The ground-state spin of spins 1 on a heptagonal antiprism

All 14 sites have spin s = 1. H = Σ J Sᵢ·Sⱼ over 28 bonds:
J = 2 on 1–8, 1–9, 2–9, 2–10, 3–10, 3–11, 4–11, 4–12, 5–12, 5–13, 6–13, 6–14, 7–8, 7–14
J = 1 on 1–2, 1–7, 2–3, 3–4, 4–5, 5–6, 6–7, 8–9, 8–14, 9–10, 10–11, 11–12, 12–13, 13–14
Without diagonalizing, which total spin from 0 to 14 has the least energy E(S)? M is the total Sᶻ.

Bounds are rounded outwards (lower ones down, upper ones up). Differences and the percentage come from the printed bounds.

Lieb–Mattis fails on the loop 1–2–9–1, with its 3 antiferromagnetic bonds. A best collinear state turns 2…6, 8 down and frustrates 12 bonds, for an energy −42 + 2×14 = −14 and |M| = 2. Others tie with it at |M| = 0 and 4.

S(A) sums the spins on the sites A, and a ⊗ b → c gives the sizes of two spins and of their sum. In a coupled state Sᵢ acts as gᵢS(A) (projection theorem), with g = 1 at first. Joining A to B adds the energy K times the product S(A)·S(B), where K = Σ J gᵢgⱼ over the bonds between them:
  S₃ with S₁₁, 1 ⊗ 1 → 0: product (0 − 2 − 2)/2 = −2, K = 2, energy −4.
  S₂ with S₁₀, 1 ⊗ 1 → 0: product (0 − 2 − 2)/2 = −2, K = 2, energy −4.
  S₆ with S₁₄, 1 ⊗ 1 → 0: product (0 − 2 − 2)/2 = −2, K = 2, energy −4.
  S₁ with S₉, 1 ⊗ 1 → 0: product (0 − 2 − 2)/2 = −2, K = 2, energy −4.
  S₄ with S₁₂, 1 ⊗ 1 → 0: product (0 − 2 − 2)/2 = −2, K = 2, energy −4.
  S₇ with S₈, 1 ⊗ 1 → 0: product (0 − 2 − 2)/2 = −2, K = 2, energy −4.
  S₅ with S₁₃, 1 ⊗ 1 → 0: product (0 − 2 − 2)/2 = −2, K = 2, energy −4.
So min E ≤ −7×4 = −28, with S = 0. A matrix-product state certifies E(0) ≤ −31.967. Any sector with a lower bound above that is out.

Split H − 3M into solvable pieces and their symmetry images, whose minima add up to a lower bound. M′ is a piece's own M:
  0.5 S(1,2,9)² − M′ is least at spin 0: 0.5×0 − 1×0 = 0 [14 images]
Bonds in several pieces get their full J: 2×1 = 2 on 1–8 (and bonds equivalent by symmetry). The pieces' fields total 3×1 = 3 on every site. Subtract the squares' s(s+1) terms, 42. The sum is −42, so at M = S, E(S) ≥ −42 + 3S. That reaches −31.967 at S ≈ 3.34, and excludes S ≥ 4.

A moment bound minimizes ⟨H⟩ requiring only ⟨O†O⟩ ≥ 0 for spin polynomials O of a given degree (at degree 3, scalars and vectors on connected sites), and that S² acts as S(S+1) in the moments used. Optimality adds two facts about a sector's lowest state: ⟨[H, Sᵢ·Sⱼ×Sₖ]⟩ = 0, and ⟨[O, [H, O]]⟩ ≥ 0 for O = Σ c Sᵢ·Sⱼ. Certified bounds on E(S) (costs are for S = 0), with a dash where one wasn't run:
S | multiplets | degree 1 (7 moments, <0.1 s) ≥ | degree 2 (194, 0.4 s) ≥ | + optimality (194, 0.6 s) ≥ | + degree 3 (1042, 4 s) ≥ | trial ≤
0 | 30,537 | −41.147 | −32.657 | −32.525 | −32.065 | −31.967
1 | 83,097 | −40.508 | −32.035 | −31.884 | −31.342 | −30.557
2 | 113,841 | −39.231 | −30.687 | – | – | –
3 | 118,482 | −37.316 | −28.471 | – | – | –
The spins not listed are already excluded.

Degree 1 removes none; degree 2 removes S = 2 and 3; optimality removes S = 1. E(0) is enclosed to 0.098 (0.31% of 31.967). So the ground state has S = 0. The lowest level of another spin lies between −31.342 + 31.967 = 0.625 and −30.557 + 32.065 = 1.508 higher.

Uncertified, symmetrized ⟨Sᵢ·Sⱼ⟩ at S = 0 in the last relaxation (trial state in brackets), for one bond of each symmetry class: 0.02 (0.06) on 1–2, −1.16 (−1.17) on 1–8.